An infinite checkered ladder of SiS, with a cell of 8.4 bohr and model ions

The chain runs along x with period a = 8.4 bohr, and each cell holds Si at (0, 2.1, 0), (1/2, −2.1, 0) and S at (0, −2.1, 0), (1/2, 2.1, 0), given as (x/a, y, z) with y and z in bohr. The atoms are clamped model ions, with Z = 4, r_c = 1 for Si, and Z = 6, r_c = 0.8 for S. They repel as point charges, and attract an electron by −Z[erf(2r/r_c + 2) + erf(2r/r_c − 2)]/2r. Electrons, N = 20 per cell, move in all of three-dimensional space with kinetic energy p²/2 and repulsion 1/r (atomic units). Bound the ground-state energy per cell, e, in the limit of long periodic supercells. Then do the same for a second geometry (alternating linear chain), with N = 10. That chain runs along x with period a = 7.9 bohr, and each cell holds Si at (0, 0, 0) and S at (1/2, 0, 0), given as (x/a, y, z) with y and z in bohr.

Bounds are rounded outwards (lower ones down, upper ones up). Gaps, percentages and bounds on energy differences come from the printed numbers.

From below. Replace the repulsion by erf(r/s)/r with s = 1.5, which is smaller and has a positive Fourier transform. Its energy then lies above its tangent at any reference charge (Onsager). Neutralize each ion by Gaussian clouds ∝ exp(−r²/w²), with the charges Si 4 (w = 2.2); S 6 (w = 1.6). The electrons become independent, and a cloud of charge q adds q erf(r/√(w² + s²))/r to its ion's potential, which makes it short-ranged:

r | 0.4 | 0.9 | 2 | 3 | 4
Si | 1.2 | −0.095 | −0.57 | −0.15 | −0.034
S | 1.9 | −1.3 | −0.59 | −0.11 | −0.015

The constants per cell are −N/(s√π) = −7.523 for the electrons' self-energy, −20.190 for the clouds', and 2.023 from the leftover repulsions Σqq′ erfc(d/√(w² + w′² + s²))/d between sites at distance d. They come from these pairs, at unrounded d:

pair | d | number per cell | energy
Si–S | 4.200 | 6 | 1.916
Si–Si | 5.940 | 2 | 0.081
S–S | 5.940 | 2 | 0.024
Si–Si | 8.400 | 2 | 0.002
others | – | – | 0.0003

Neumann walls can only lower the levels, so cut space at a centred tube of cross-section 15 × 11. Outside it the potential exceeds −0.0060, so nothing there lies below the Fermi level, −0.0190. Each screened ion's potential is negative from the walls on, so adding its mirror images lowers the potential inside and makes it periodic. Those bands are certified with 4381 cosine and plane waves, where a Schur complement for the others costs 0.013, and on 15 k-points, where concavity in k costs 0.0062. With both allowances they sum to at least −6.519, and the occupied ones, with all but the farthest waves' part of that complement, are:

band | parity | near k = 0 | sampled range | electrons | energy
1 | even in z | −0.743 | −0.743 to −0.707 | 2 | −1.460
2 | even in z | −0.676 | −0.707 to −0.676 | 2 | −1.373
3 | even in z | −0.376 | −0.432 to −0.376 | 2 | −0.827
4 | even in z | −0.329 | −0.425 to −0.325 | 2 | −0.741
5 | even in z | −0.309 | −0.309 to −0.220 | 2 | −0.527
6 | even in z | −0.278 | −0.278 to −0.213 | 2 | −0.487
7 | odd in z | −0.229 | −0.229 to −0.183 | 2 | −0.425
8 | odd in z | −0.154 | −0.183 to −0.154 | 2 | −0.322
9 | even in z | −0.174 | −0.174 to −0.034 | 2 | −0.221
10 | even in z | −0.079 | −0.096 to −0.016 | 1.73 | −0.123
11 | odd in z | 0.026 | −0.019 to 0.026 | 0.27 | −0.005
The energies total −6.511. Concavity, the farthest waves and rounding take off another 0.008.

From above. Take Bloch orbitals that vanish on the walls (3839 waves, periodic parts frozen around each of 5 k-points). Confining the electric field to the tube can only raise its energy (Thomson), which bounds the electrostatics by an Ewald sum over mirror images, whose cores only repel. The freezing damps exchange at separation r by no more than a factor 1 − (r/23)², and what lies beyond is negative and dropped.

trial state | kinetic | ions and Hartree ≤ | exchange ≤ | e ≤ | time
unpolarized | 9.852 | −30.237 | −5.846 | −26.23 | 9 s

The lower bound depends on the clouds as follows, each with its own s. The sums list the three constants in the order above, and gaps are relative to the trial state's exchange energy.

clouds | s | constants + bands | e ≥ | gap to −26.23, over 5.846 | time
points (w = 0) | 2.3 | −4.906 − 25.511 + 0.341 − 6.092 | −36.17 | 170% | 16 s
Si 4 (w = 2.2); S 6 (w = 1.6) | 1.5 | −7.523 − 20.190 + 2.023 − 6.519 | −32.21 | 102% | 18 s

At fixed clouds, s trades two losses, measured here in the best trial state: the dropped repulsion erfc(r/s)/r, mirror images included, and the energy of the density's fluctuations about its mean.

s | dropped repulsion | fluctuations | constants + bands | e ≥
0.68 | 0.512 | 11.2 | −16.594 − 22.862 + 1.221 − 1.555 | −39.79
1 | 1.13 | 6.27 | −11.284 − 21.945 + 1.450 − 2.675 | −34.46
1.5 | 2.59 | 3.16 | −7.523 − 20.190 + 2.023 − 6.519 | −32.21
1.9 | 4.13 | 2.05 | −5.939 − 18.701 + 2.692 − 11.059 | −33.01
2.2 | 5.46 | 1.55 | −5.129 − 17.609 + 3.323 − 14.838 | −34.26

The walls can also be moved in. The spreads are the electrons' uncertified rms y and z.

tube | potential outside ≥ | e ≥ (Neumann) | spread | e ≤ (Dirichlet) | spread
11 × 7 | −0.23 | −33.12 | some at the floor | −25.67 | 2.40, 1.17
13 × 9 | −0.040 | −32.28 | some at the floor | −26.13 | 2.46, 1.29
15 × 11 | −0.0060 | −32.21 | 2.46, 1.31 | −26.23 | 2.48, 1.34

So −32.21 ≤ e ≤ −26.23, a gap of 0.299 per electron. Per cell it is 102% of the trial exchange energy and 23% of the upper bound's size. Narrowing the tube to 11 × 7 costs 0.91 below and 0.56 above, and there the proved floor outside, which is not sharp, limits the Fermi level. At s = 1.5 the two losses make up 43.3% and 52.8% of the gap, and the band sum's allowances 0.3%, which leaves 3.6% for the rest.

The second chain. With s = 1.5 and the clouds Si 2.2 (w = 2) + 1.8 (w = 2.5); S 6 (w = 1.6), the pair terms include 0.909 from 2 Si–S at 3.950 and 0.003 from 1 Si–Si at 7.900. In a tube of 11 × 11, the floor outside is −0.0037 and the bands fill to −0.0230:

band | parity | near k = 0 | sampled range | electrons | energy
1 | even in y, even in z | −0.700 | −0.700 to −0.688 | 2 | −1.389
2 | even in y, even in z | −0.343 | −0.437 to −0.343 | 2 | −0.789
3 | even in y, even in z | −0.205 | −0.205 to 0.027 | 1.6 | −0.202
4 | even in y, odd in z | −0.193 | −0.193 to −0.165 | 2 | −0.360
5 | odd in y, even in z | −0.193 | −0.193 to −0.165 | 2 | −0.360
6 | odd in y, even in z | 0.051 | −0.027 to 0.051 | 0.2 | −0.005
7 | even in y, odd in z | 0.051 | −0.027 to 0.051 | 0.2 | −0.005
The energies total −3.110. Concavity, the farthest waves and rounding take off another 0.004.

trial state | kinetic | ions and Hartree ≤ | exchange ≤ | e ≤ | time
unpolarized | 4.865 | −15.078 | −2.884 | −13.09 | 2 s

clouds | s | constants + bands | e ≥ | gap to −13.09, over 2.884 | time
points (w = 0) | 2.3 | −2.453 − 12.756 + 0.184 − 2.946 | −17.98 | 170% | 5 s
Si 4 (w = 2.2); S 6 (w = 1.6) | 1.5 | −3.761 − 10.095 + 0.879 − 3.061 | −16.04 | 102% | 4 s
Si 2.2 (w = 2) + 1.8 (w = 2.5); S 6 (w = 1.6) | 1.5 | −3.761 − 10.074 + 0.912 − 3.114 | −16.04 | 102% | 4 s

s | dropped repulsion | fluctuations | constants + bands | e ≥
0.68 | 0.250 | 5.63 | −8.297 − 11.408 + 0.600 − 0.772 | −19.88
1 | 0.547 | 3.17 | −5.642 − 10.950 + 0.691 − 1.306 | −17.21
1.5 | 1.23 | 1.60 | −3.761 − 10.074 + 0.912 − 3.114 | −16.04
1.9 | 1.93 | 1.04 | −2.969 − 9.331 + 1.157 − 5.204 | −16.35
2.2 | 2.50 | 0.786 | −2.564 − 8.787 + 1.379 − 6.912 | −16.89

tube | potential outside ≥ | e ≥ (Neumann) | spread | e ≤ (Dirichlet) | spread
7 × 7 | −0.12 | −16.35 | some at the floor | −12.69 | 1.20, 1.17
9 × 9 | −0.022 | −16.09 | 1.39, 1.39 | −13.03 | 1.30, 1.27
11 × 11 | −0.0037 | −16.04 | 1.36, 1.36 | −13.09 | 1.31, 1.36

So −16.04 ≤ e ≤ −13.09, a gap of 0.295 per electron. Per formula unit (2 in the first cell and 1 in the second), the second energy minus the first lies between −2.93 and 3.02, though the upper bounds alone differ by 0.03.